Flux 0 or π in the t–J model on a chain with triangles and four sites per cell

Spin-½ electrons move on an infinite one-dimensional lattice with sites A, B, C and D in each cell, and the operators c are projected so that no site is doubly occupied. Each cell's bonds, with the far end's cell offset in brackets, are of five types:
  α: A–B
  β: B–C
  γ: B–D
  δ: C–D
  ζ: C–C(1)
Coordination numbers are 1 for A, 3 for B, 4 for C, and 2 for D.

  H = Σ_bonds [−t T_ij + J(S_i·S_j − (1/4) n_i n_j)],

with T_ij = Σ_σ (c†_iσ c_jσ + h.c.), n_i = n_i↑ + n_i↓ and S_i the spin at i. Here t = 1 and J = 0.4. In a second model t has the opposite sign on B–D, in every cell. Which has the lower ground-state energy per site e, at n = 1/8, 1/4, 1/2, 5/8 and 3/4 electrons per site?

Bounds are rounded outwards (lower ones down, upper ones up). Gaps come from the printed numbers.

Only the product of signs around a ring matters. The mean diagonal element of the k-th power of the matrix −t_ij sums closed walks of k steps. For k = 2 to 5 it is 2.5, −1.5, 12.5 and −15 in the first model, and 2.5, 1.5, 12.5 and 15 in the second, so rings of three sites tell them apart.

Lower bounds come from Anderson's argument. In a symmetry-averaged state equivalent terms have equal means, so one cell of H − μ Σ n_i has the same mean as any cluster operator h with the same total coefficient for each type of term. That mean is at least the lowest level of h over all particle numbers. In the second model the symmetries may change signs of c, so within a type a hopping on a reversed bond counts with a minus sign. The coefficients are optimized on the sites A0 B0 C0 D0 C1, and then on C0 A1 B1 C1 D1 A2 B2 C2 D2 C3, there with T_ij and S_i·S_j allowed on further pairs, in 5 s a point. Sites are named by position, so B1 is site B of cell 1. Upper bounds are from matrix-product states of bond dimension up to 56. The gap between the two is given relative to the energy that the upper bound gains over uncorrelated sites, filled at random.

For the first model at n = 1/2, with sites numbered from 1 as listed, the coefficients on five sites, at μ = −0.13, round to
  h = −T_12 − T_23 − T_24 − T_34 − T_35 + 0.4 S_1·S_2 + 0.4 S_2·S_3 + 0.4 S_2·S_4 + 0.4 S_3·S_4 + 0.4 S_3·S_5 − 0.1 n_1 n_2 − 0.1 n_2 n_3 − 0.1 n_2 n_4 − 0.1 n_3 n_4 − 0.1 n_3 n_5 + 0.13 n_1 + 0.13 n_2 + 0.14 n_3 − 0.01 n_5 + 0.13 n_4.
With 0, 1, 2, … electrons the lowest levels are about 0.00, −2.18, −3.169, −3.169, −2.51, −0.73. The proved minimum gives e ≥ [−3.1689 − 0.13 × 2]/4 ≥ −0.8573. A separate certificate, not shown, has less rounded coefficients, and its own minimum over all particle numbers gives −0.8572.

For the second, the coefficients on five sites, at μ = −0.24, round to
  h = −T_12 − T_23 + T_24 − T_34 − T_35 + 0.4 S_1·S_2 + 0.4 S_2·S_3 + 0.4 S_2·S_4 + 0.4 S_3·S_4 + 0.4 S_3·S_5 − 0.1 n_1 n_2 − 0.1 n_2 n_3 − 0.1 n_2 n_4 − 0.1 n_3 n_4 − 0.1 n_3 n_5 + 0.24 n_1 + 0.24 n_2 + 0.24 n_3 + 0.24 n_4.
The levels are about 0.00, −1.42, −2.506, −2.505, −2.08, −0.29. The proved minimum gives e ≥ [−2.5058 − 0.24 × 2]/4 ≥ −0.7465. A separate certificate with less rounded coefficients gives −0.7464.

The table's other lower bounds, including all those on 10 sites, come from separate certificates that are not shown. Unless stated otherwise, what follows uses the better lower bound in each row.
n | model | lower bound, 5 sites | lower bound, 10 sites | upper bound | uncorrelated sites | gap
1/8 | first | −0.3824 | −0.3563 | −0.3434 | −0.0020 | 3.8%
1/8 | second | −0.3242 | −0.2821 | −0.2675 | −0.0020 | 5.5%
1/4 | first | −0.6406 | −0.6002 | −0.5915 | −0.0078 | 1.5%
1/4 | second | −0.5158 | −0.4632 | −0.4459 | −0.0078 | 3.9%
1/2 | first | −0.8572 | −0.8063 | −0.8029 | −0.0313 | 0.44%
1/2 | second | −0.7464 | −0.7023 | −0.6930 | −0.0313 | 1.4%
5/8 | first | −0.8554 | −0.7874 | −0.7759 | −0.0488 | 1.6%
5/8 | second | −0.7625 | −0.7044 | −0.6876 | −0.0488 | 2.6%
3/4 | first | −0.7565 | −0.7169 | −0.7139 | −0.0703 | 0.47%
3/4 | second | −0.7188 | −0.6775 | −0.6687 | −0.0703 | 1.5%

The second energy minus the first lies, at
  n = 1/8: between −0.2821 + 0.3434 = 0.0613 and −0.2675 + 0.3563 = 0.0888, so the first model is lower.
  n = 1/4: between −0.4632 + 0.5915 = 0.1283 and −0.4459 + 0.6002 = 0.1543, so the first model is lower.
  n = 1/2: between −0.7023 + 0.8029 = 0.1006 and −0.6930 + 0.8063 = 0.1133, so the first model is lower.
  n = 5/8: between −0.7044 + 0.7759 = 0.0715 and −0.6876 + 0.7874 = 0.0998, so the first model is lower.
  n = 3/4: between −0.6775 + 0.7139 = 0.0364 and −0.6687 + 0.7169 = 0.0482, so the first model is lower.
The 5-site bounds already decide n = 1/8, 1/4, 1/2 and 5/8.